Relaxation rate of a birth–death process with mate-limited reproduction

A count n = 0, 1, 2, … rises by one at rate b(n) = 3(n + 1)/(n + 6) + 4n²/(n + 5) (saturable gain + mate-limited reproduction) and falls by one at rate d(n) = 0.25n + 0.1n(n − 1) (decay + pairwise competition). Bound the generator's gap Δ, with no cut-off on n.

Bounds are rounded outwards (lower ones down, upper ones up), and the constant B in Hardy's inequality is rounded up. Percentages come from the printed bounds.

For any observable f, the differences f(n+1) − f(n) decay under a tridiagonal matrix whose row n is −d(n), a(n) = b(n) + d(n+1), −b(n+1). Constants drop out, so its lowest level is Δ. A positive trial vector with successive ratios v(n) gives Chen's Barta-type bound Δ ≥ inf κ(n), κ = a(n) − d(n)/v(n−1) − b(n+1)v(n).
With v = 1, κ = (4n⁴ − 3n³ − 922n² − 5485n − 3250)/[20(n + 6)(n + 5)(n + 7)], and runs −65/84, −1.44, −1.77, −1.93, −1.98, −43/22, −1.89, …. Its least value is at n = 4, and gives no bound.

From π(n+1)/π(n) = b(n)/d(n+1), the equilibrium π runs 5.4×10⁻⁹, 1.1×10⁻⁸, 2.4×10⁻⁸, 6.0×10⁻⁸, 1.6×10⁻⁷, 4.2×10⁻⁷, 1.1×10⁻⁶, 2.7×10⁻⁶, 6.5×10⁻⁶, 0.000015, 0.000032, 0.000068, 0.00014, 0.00026, 0.00047, 0.00083, 0.0014, 0.0023, 0.0036, 0.0054, 0.0078, 0.011, …, with median 33. Hardy's inequality gives Δ ≥ 1/(4B), where B is the largest product of a tail's probability and the resistance Σ1/(πb) between it and the median. From the unrounded π, the largest on each side are 5.44×10⁻⁹ × 4.44×10⁸ for n ≤ 0 and 0.183 × 0.885 for n ≥ 39. So Δ ≥ 1/(4 × 2.42) ≥ 0.103.

To force κ ≥ x, take p(n) = b(n+1)v(n) from the pivots p(n) = a(n) − x − b(n)d(n)/p(n−1). Long values of b, d and a are shown to five digits, but used unrounded:
n | b | d | a | p at x = 0.377, rounded down | at 0.378, up
0 | 0.5 | 0 | 0.75 | 0.373 | 0.372
1 | 32/21 | 0.25 | 467/210 | 0.8254 | 0.8218
2 | 191/56 | 0.7 | 1333/280 | 1.491 | 1.478
3 | 35/6 | 1.35 | 241/30 | 2.374 | 2.328
4 | 155/18 | 2.2 | 427/36 | 3.504 | 3.346
5 | 128/11 | 3.25 | 355/22 | 4.966 | 4.456
6 | 653/44 | 4.5 | 2287/110 | 6.965 | 5.426
7 | 709/39 | 5.95 | 5027/195 | 9.872 | 5.467
8 | 3935/182 | 7.6 | 31.071 | 14.04 | 0.6365
9 | 176/7 | 9.45 | 513/14 | 19.34 | −337
10 | 1379/48 | 11.5 | 2039/48 | 25.01 | –
11 | 2201/68 | 13.75 | 48.568 | 30.39 | –
12 | 3677/102 | 16.2 | 54.899 | 35.3 | –
13 | 6800/171 | 18.85 | 61.466 | 39.85 | –
14 | 3307/76 | 21.7 | 1297/19 | 44.19 | –
15 | 331/7 | 24.75 | 527/7 | 48.42 | –
16 | 51.080 | 28 | 82.530 | 52.61 | –
17 | 54.893 | 31.45 | 89.993 | 56.8 | –
18 | 58.723 | 35.1 | 97.673 | 61 | –
19 | 1877/30 | 38.95 | 3167/30 | 65.23 | –
20 | 1727/26 | 43 | 5911/52 | 69.5 | –
21 | 8224/117 | 47.25 | 121.99 | 73.82 | –
22 | 74.168 | 51.7 | 130.52 | 78.19 | –
23 | 78.054 | 56.35 | 139.25 | – | –
As p(22) ≥ b(23), continue with v = 1. Then κ(23 + j) − 0.377 ≥ (200j⁴ + 17873j³ + 545551j² + 6149906j + 14102280)/[1000(j + 29)(j + 28)(j + 30)] ≥ 0, so Δ ≥ 0.377. The pivot −337 shows that a finite block has a level at or below 0.378, so Δ ≤ 0.378.

The same two tests, with x optimized:
pivots kept | tail v | Δ ≥ | Δ ≤ | width over the best upper bound | seconds
2 | 1 | none | 0.526 | – | 0.2
5 | 1 | none | 0.389 | – | 0.2
7 | 1 | none | 0.3796 | – | 0.2
10 | 1 | none | 0.37774 | – | 0.2
12 | 1 | none | 0.37761 | – | 0.2
15 | 1 | none | 0.37757 | – | 0.2
17 | 1 | none | 0.37756 | – | 0.2

So 0.377 ≤ Δ ≤ 0.37756, a width of 0.15% of the upper bound. Hardy reaches 27% of that bound. The test function n has ⟨b⟩/Var n ≈ 116.47/40.625, about 7.59 times that bound (uncertified).